Finite-size gap criteria for a qutrit chain with a matrix-product ground state

On an infinite chain with the states |0⟩, |1⟩, |2⟩, Ω has amplitudes ⋯A(s₁)A(s₂)⋯, where
A(0) = [[0,1], [0,−1]]
A(1) = [[1,1], [−1,0]]
A(2) = [[0,1], [0,1]]
In H = Σhᵢ, each h projects 2 adjacent sites on the kernel of their density matrix in Ω. Bound the bulk gap Δ.

All bounds are rounded outwards (lower ones down, upper ones up). The percentage width comes from the printed bounds, as does the percentage after “at least”, which is rounded down.

The entries of A(s₁)A(s₂) give the 2-site states that occur in Ω:
(1,1): −|01⟩ − |21⟩
(1,2): −|00⟩ + |02⟩ + |11⟩ + 2|12⟩ − |20⟩ + |22⟩
(2,1): |01⟩ − |11⟩ − |21⟩
(2,2): |00⟩ − |02⟩ − |10⟩ − |11⟩ − |12⟩ − |20⟩ + |22⟩
They span 4 of 9 dimensions. Products of length 2 span all 2×2 matrices and 3 sites have exactly 4 zero-energy states. So on any longer stretch those differ only by their end indices, and Ω is the infinite chain's only one. The range of h is the orthogonal complement, spanned by these orthogonal vectors (squared norms in brackets):
φ₁ = |00⟩ + |02⟩ (2)
φ₂ = |20⟩ + |22⟩ (2)
φ₃ = |00⟩ − |02⟩ + |10⟩ + |12⟩ (4)
φ₄ = |01⟩ + 2|10⟩ + 2|11⟩ − 2|12⟩ − |20⟩ − |21⟩ + |22⟩ (16)
φ₅ = 4|00⟩ + 5|01⟩ − 4|02⟩ − 10|10⟩ + 10|11⟩ + 2|12⟩ + 3|20⟩ − 5|21⟩ − 3|22⟩ (304)

H² is H plus anticommutators, and only those of overlapping terms can be negative. Projectors obey {h₁,h₂} ≥ −c(h₁ + h₂), where c² is the largest eigenvalue x < 1 of h₁h₂. Its distinct blocks with such an x above 0:
On the 27 states connected to |000⟩ h₁ and h₂ have ranks 15 and 15; (1444x − 75)(x − 1)⁷(521284x⁴ − 687344x³ + 310831x² − 56130x + 3375) = 0; x = 0.562
So c ≤ 3/4: H² ≥ (1 − 2c)H has coefficient −1/2 and fails.

Finite-size criteria. Let εₘ be the least nonzero level of m consecutive terms. Here ε₅ ≥ 0.2236, so for weights wⱼ the translates of (Σwⱼhⱼ)² sum to at least ε₅(Σwⱼ)²H/5, by Cauchy–Schwarz. That sum counts the products of terms n apart with weight qₙ = Σwⱼwⱼ₊ₙ. Compared with q₁H², it lacks only products of commuting terms, which are ≥ 0, and h² = h bounds its excess.
Knabe's flat weights: w = (1, 1, 1, 1, 1), q = (5, 4, 3, 2, 1), so 4H² + H ≥ (5²/5)·0.2236H, and Δ ≥ 0.0295.
Gosset and Mozgunov's j(m + 1 − j): w = (5, 8, 9, 8, 5), q = (259, 224, 154, 80, 25), so 224H² + 35H ≥ (35²/5)·0.2236H, and Δ ≥ 0.0883.

The transfer map E(X) = ΣA(s)XA(s)ᵀ is [[1,1,1,3], [−1,0,−1,0], [−1,−1,0,0], [1,0,0,2]] on X₁₁,X₁₂,X₂₁,X₂₂. From (x − 1)(x³ − 2x² − 2x − 5) = 0 its top eigenvalue is λ = 3.1427, with left eigenvector L = [[1,0.2414], [0.2414,2.625]] and right R = [[1,−0.2414], [−0.2414,0.8751]]. The next in modulus is 1.2614e^(±0.65πi), so the correlation length is 1.10.

Upper bound. Superpose, with phases zˣ = e^(ikx), the states in which site x has B in place of A, where B(0) = e₁₁ − e₂₁, B(1) = 3e₁₂ + e₂₁, B(2) = 4e₁₂ + e₂₁ + e₂₂ in matrix units eᵢⱼ. A term of H feels only the copies with B under it, and each φ contributes (from unrounded λ, L and R, here and below):
φ | N = ⟨φ|BA + zAB⟩ | tr(N†LNR)/‖φ‖²
φ₁ | (2+z)e₁₂ + (−2−z)e₂₂ | 6.87574 + 5.50059 cos k
φ₂ | ze₁₂ + (2+z)e₂₂ | 6.39296 + 5.01781 cos k
φ₃ | −ze₁₁ + 4ze₁₂ + ze₂₁ + (2−3z)e₂₂ | 11.7156 − 6.62344 cos k
φ₄ | (−1+2z)e₁₁ + (−3−3z)e₁₂ + (1−2z)e₂₁ + (2+3z)e₂₂ | 3.79378 + 1.66662 cos k
φ₅ | (−5−2z)e₁₁ + (17+33z)e₁₂ + (5+2z)e₂₁ + (−14−37z)e₂₂ | 14.7945 + 10.7968 cos k
The sum 43.573 + 16.358 cos k, over λ²tr(LR) = 31.418, is the energy per site: 1.127 at k = 2π/3. Less their component 0.504 along Ω, copies 0,1,2,3 sites apart overlap by 2.96, −0.206, −0.815, 0.262, and the Fourier sum of all overlaps is the squared norm per site, 4.583. So Δ ≤ 0.246. The single mode Σₓe^(ikx)(Oₓ − ⟨O⟩)Ω with O = |1⟩⟨0| and k = 0 gives 0.534. Optimizing B on 1, 2, 3, 4, 5 sites (8, 24, 72, 216, 648 parameters, 2 s) gives Δ ≤ 0.219, 0.2042, 0.2031, 0.2029, 0.2029 at k = 31π/48.

The lower bounds from each length follow. A semidefinite program also finds a γ for which H² − γH splits into positive m-term pieces and positive distant products, so Δ ≥ γ.
m | largest matrix | εₘ ≥ | Knabe | Gosset–Mozgunov | unknowns in the program | γ | seconds
2 | 27 | 0.2503 | none | none | 15 | fails (≈ −0.044) | 0.02
3 | 81 | 0.2386 | none | none | 276 | 0.173 | 0.1
4 | 243 | 0.2293 | none | 0.0348 | 3003 | 0.1950 | 9.8
5 | 729 | 0.2236 | 0.0295 | 0.0883 | – | not run | 0.5

So 0.1950 ≤ Δ ≤ 0.2029, a width of 3.9% of the upper bound. The level ε₅ exceeds Δ by at least 10%.

Multiplying A(0) by t and rebuilding h gives these brackets, from γ on 3 terms and B on 4 sites:
t | correlation length | Δ
1/3 | 1.91 | 0 to 0.0174
1/2 | 1.71 | 0.0145 to 0.0416
1 | 1.10 | 0.173 to 0.203
2 | 0.559 | 0.486 to 0.488
3 | 0.418 | 0.546 to 0.547